Onsager's lower bound for Lr⁸⁹⁺

Lr⁸⁹⁺ (silicon-like lawrencium) has 14 electrons and a fixed nucleus, with H = Σᵢ(−½∇ᵢ² − 103/rᵢ) + W (continuum, nonrelativistic, atomic units), where W sums 1/rᵢⱼ over 91 pairs. Bound its lowest energy E by replacing W with a one-electron potential.

Bounds are rounded outwards (lower ones down, upper ones up). Gaps and percentages come from the printed numbers.

The Hartree–Fock determinant [Ne] 3s² 3p² ³P gives E ≤ −22291. Its repulsion, 1254, is a spherical Hartree energy of 1453 less X = 199 for exchange and self-interaction. Dropping W leaves hydrogenic shells with 2, 8 and 4 electrons, so E ≥ −103²(2/2 + 8/8 + 4/18) ≥ −23576.

Smear each electron into a unit cloud ∝ exp(−|x − xᵢ|²/s²). By Newton's theorem two clouds repel by at most 1/rᵢⱼ, and the 14 clouds minus any screening charge σ have positive Coulomb energy, a square that we drop. If σ is a sum of Gaussians with charges q and radii a,

W ≥ Σᵢu(rᵢ) − D,  u(r) = Σq erf(r/√(a² + s²))/r − 1/(√(2π)s),  D = ΣΣqq′/√(π(a² + a′²)).

The electrons are now independent, so E is at least the sum of the 14 lowest levels of −½∇² − 103/r + u, less D. One Gaussian, with q = 12.6, a = 0.051 and s = 0.023, makes u = 12.6 erf(r/√0.00313)/r − 1/(0.023√(2π)) and D = 12.6²/(0.051√(2π)) ≤ 1241.89. Sturm counts bound the levels from below, per electron: 1s² −5074.92, 2s² −1158.42, 2p⁶ −1142.95, 3s² −502.23, 3p² −495.00, so E ≥ −21318.84 − 1241.89 ≥ −22561.

Mean radii run from 0.015 to 0.14, so let each electron take, at each r, the allowed s that makes u largest. Each row refits the parameters (the first four rows start from the later ones), and its gap is measured from −22291.

Gaussians in σ | total charge | allowed widths | E ≥ | gap | gap/X | seconds
1 | 12.6 | 0.023 | −22561 | 270 | 1.36 | 0.5
3 | 14 | 0.022 | −22544 | 253 | 1.27 | 0.3
3 | 13.95 | 0.016, 0.04 | −22497 | 206 | 1.04 | 0.5
3 | 13.9 | 0.013, 0.023, 0.052 | −22481 | 190 | 0.955 | 0.3
1 | 12 | all | −22504 | 213 | 1.07 | 0.3
2 | 13.4 | all | −22470 | 179 | 0.899 | 0.3
3 | 14 | all | −22466 | 175 | 0.879 | 0.8

Of the first row's gap, more Gaussians alone remove 6.3%, free widths alone 21%, and both 35%.

With the single width 0.022, (q, a) = (1.4, 0.024), (7, 0.044), (5.6, 0.11) gives D ≤ 1263.16 and, per electron, the lower bounds 1s² −5067.08, 2s² −1158.41, 2p⁶ −1142.36, 3s² −497.30, 3p² −490.25, so E ≥ −21280.24 − 1263.16 ≥ −22544.

The last row's (q, a) = (1.9, 0.015), (6.7, 0.043), (5.4, 0.12) gives D ≤ 1340.85 (the unrounded sum of self-energies near 96.0, 416, 96.9 and cross terms near 315, 95.7, 320). At a few radii, with one term for each Gaussian and the smeared electron's self-energy last, adding the terms as rounded:

r | best s | u(r) | screened charge 103 − ru
0.01 | 0.010 | 108 + 168 + 50 − 40 = 286 | 100.1
0.02 | 0.013 | 80 + 158 + 50 − 31 = 257 | 97.9
0.05 | 0.024 | 37.5 + 113.8 + 47.2 − 16.6 = 181.9 | 93.9
0.1 | 0.046 | 18.9 + 65.3 + 39.4 − 8.7 = 114.9 | 91.5
0.2 | 0.093 | 9.5 + 33.3 + 25.3 − 4.3 = 63.8 | 90.2

Its lowest levels, beside those of the bare nucleus:

subshell | electrons | −103²/2n² | level ≥ | running sum
1s | 2 | −5305 | −5031.83 | −10063.66
2s | 2 | −1326 | −1153.45 | −12370.56
2p | 6 | −1326 | −1135.94 | −19186.20
3s | 2 | −589 | −488.11 | −20162.42
3p | 2 | −589 | −481.34 | −21125.10

So E ≥ −21125.10 − 1340.85 ≥ −22466, and the gap of 175 is 0.79% of the upper bound's size and 14% of the repulsion. Deleting each Gaussian in turn, without refitting, costs 79, 401 and 95.

Evaluating each step in the determinant splits the gap (uncertified):

source | first row | last row
smearing | 137.7 | 80.3
square: clouds about their spherical mean | 113.2 | 93.0
square: that mean minus σ | 16.6 | 0.2
the rest: orbital relaxation, mesh and rounding | 2.5 | 1.5

The hole energy, u minus the potential of σ, stands in for exchange. Per electron:

orbital | ⟨r⟩ | s there | exchange | hole energy | ratio
1s | 0.015 | 0.012 | −35.9 | −54.3 | 1.5
2s | 0.060 | 0.028 | −13.5 | −23.6 | 1.7
2p | 0.051 | 0.024 | −13.3 | −27.0 | 2.0
3s | 0.14 | 0.064 | −4.95 | −10.9 | 2.2
3p | 0.13 | 0.059 | −5.45 | −11.8 | 2.2

Summed over the determinant's electrons, hole energies overshoot exchange by 37, 102 and 25 in shells n = 1, 2 and 3. The gap is 37% of the 3p orbital's binding energy, 478.